Completing the square for Li₃H₃¹¹⁺ as a triangle with spokes

Nuclei 1–3 (charge 3) are at height z = 0, 0.36 from the z axis, at azimuths 0°, 120° and 240°; nuclei 4–6 (charge 1) are at height z = 0, 0.96 from the z axis, at azimuths 0°, 120° and 240°. They are held fixed. An electron in ℝ³, at distances r₁, …, r₆ from them, has H = −½Δ − 3/r₁ − 3/r₂ − 3/r₃ − 1/r₄ − 1/r₅ − 1/r₆ in atomic units. We bound its ground energy E from below by an inequality that holds point by point.

Bounds are rounded outwards (lower ones down, upper ones up). Gaps, and the percentages of them closed, come from the printed numbers.

For any real vector field F, ‖∇ψ + Fψ‖² ≥ 0 shows that E is at least the infimum of W = V + ½div F − ½|F|², V being H's potential. With unit vectors uᵢ pointing away from the nuclei, div uᵢ = 2/rᵢ. So F = 3u₁ + 3u₂ + 3u₃ + u₄ + u₅ + u₆ cancels V exactly, but reaches |F| = 12 far away and proves only E ≥ −72.

The point group D₃h makes the sites within {1–3} and {4–6} equivalent. The distances are
site | to 1 | to 2 | to 3 | to 4 | to 5 | to 6
1 | 0 | 0.624 | 0.624 | 0.6 | 1.18 | 1.18
4 | 0.6 | 1.18 | 1.18 | 0 | 1.66 | 1.66

Keep those cusps but let F = Σ fᵢuᵢ weaken with tᵢ = rᵢ/(rᵢ + 0.8). Then V + ½div F = Σ [(fᵢ − Zᵢ)/rᵢ + ½uᵢ·∇fᵢ], Zᵢ being the charges. Tuning the coefficients, and then searching among round ones nearby, gives
f₁ = 3 − 5t₁ + 8t₁(t₂+t₃) − t₁t₄ + 2t₁(t₅+t₆),
f₄ = 1 − 4.5t₄ − 9t₄² − 0.5t₄t₁ − 2t₄(t₂+t₃) + t₄(t₅+t₆),
and the others by symmetry. Far away every t is 1, so Σ fᵢ = 3×17 + 3×(−15) = 6 and W = −18. At some nearer points, in floating point, with W from the two rounded columns before it:
point | all tᵢ | all fᵢ | V + ½div F | ½F² | W
centroid | 0.31 0.31 0.31 0.55 0.55 0.55 | 3.50 3.50 3.50 −4.30 −4.30 −4.30 | −18.710 | 0.000 | −18.710
midway 1–4 | 0.27 0.53 0.53 0.27 0.64 0.64 | 4.56 4.37 4.37 −1.16 −6.15 −6.15 | −10.180 | 7.942 | −18.122
midway 1–2 | 0.28 0.28 0.40 0.52 0.52 0.59 | 3.61 3.61 3.40 −4.05 −4.05 −4.91 | −17.450 | 0.767 | −18.217
midway 1–5 | 0.42 0.17 0.48 0.58 0.42 0.62 | 3.71 3.70 3.53 −4.89 −2.83 −5.54 | −12.574 | 6.921 | −19.495
midway 4–5 | 0.35 0.35 0.51 0.51 0.51 0.64 | 4.30 4.30 4.03 −4.01 −4.01 −6.02 | −11.679 | 7.872 | −19.551
At a nucleus W stays finite, but can depend on the direction of approach: −19.58 ± 0.08 at 1 and −16.52 ± 1.85 at 4. The lowest value that a search finds is −20.032, at the distances 0.47, 0.47, 0.47, 1.0, 1.0, 1.0 from the nuclei. Points prove nothing between them, so interval arithmetic covers space, up to symmetry, with about 200000 boxes, and proves W ≥ −20.04 in all of them and beyond. Hence E ≥ −20.04.

W is concave in the coefficients, so tuning them is a convex problem. The proved floors below come from unrounded coefficients, tuned with a penalty on their size and a margin far away to spare boxes; the last column is the optimum without those, on sample points and uncertified. If ten million boxes give no proof, the penalty is raised, and the table counts only the last try. Gaps are measured from the top of −19.318 ≤ E ≤ −19.307, which 19 Sturmian shells give in 2.8 s.
terms in fᵢ | coefficients | E ≥ | gap/(−E) | boxes | time | optimum
tᵢ | 2 | −29.4 | 52% | 40000 | 0.5 s | −29.2
up to tᵢ² | 4 | −23.1 | 20% | 50000 | 0.6 s | −23.0
up to tᵢ⁴ | 8 | −21.4 | 11% | 2000000 | 6.5 s | −21.0
up to tᵢ², tᵢtⱼ | 10 | −19.88 | 3.0% | 1000000 | 9.1 s | −19.86
up to tᵢ³, tᵢtⱼ | 12 | −19.78 | 2.4% | 2000000 | 15 s | −19.76
up to tᵢ⁴, tᵢtⱼ, tᵢ²tⱼ, tᵢtⱼ² | 26 | −19.51 | 1.1% | 1000000 | 13 s | −19.38

From the optimum −23.0, two more powers of tᵢ close 54% of the gap, and the products tᵢtⱼ instead close 85%. Leaving out one product and its symmetric partners widens the fourth row's optimal gap by under a fifth for t₁t₂ (0.624 apart), t₁t₄ (0.6 apart), t₁t₅ (1.18 apart) or t₄t₅ (1.66 apart).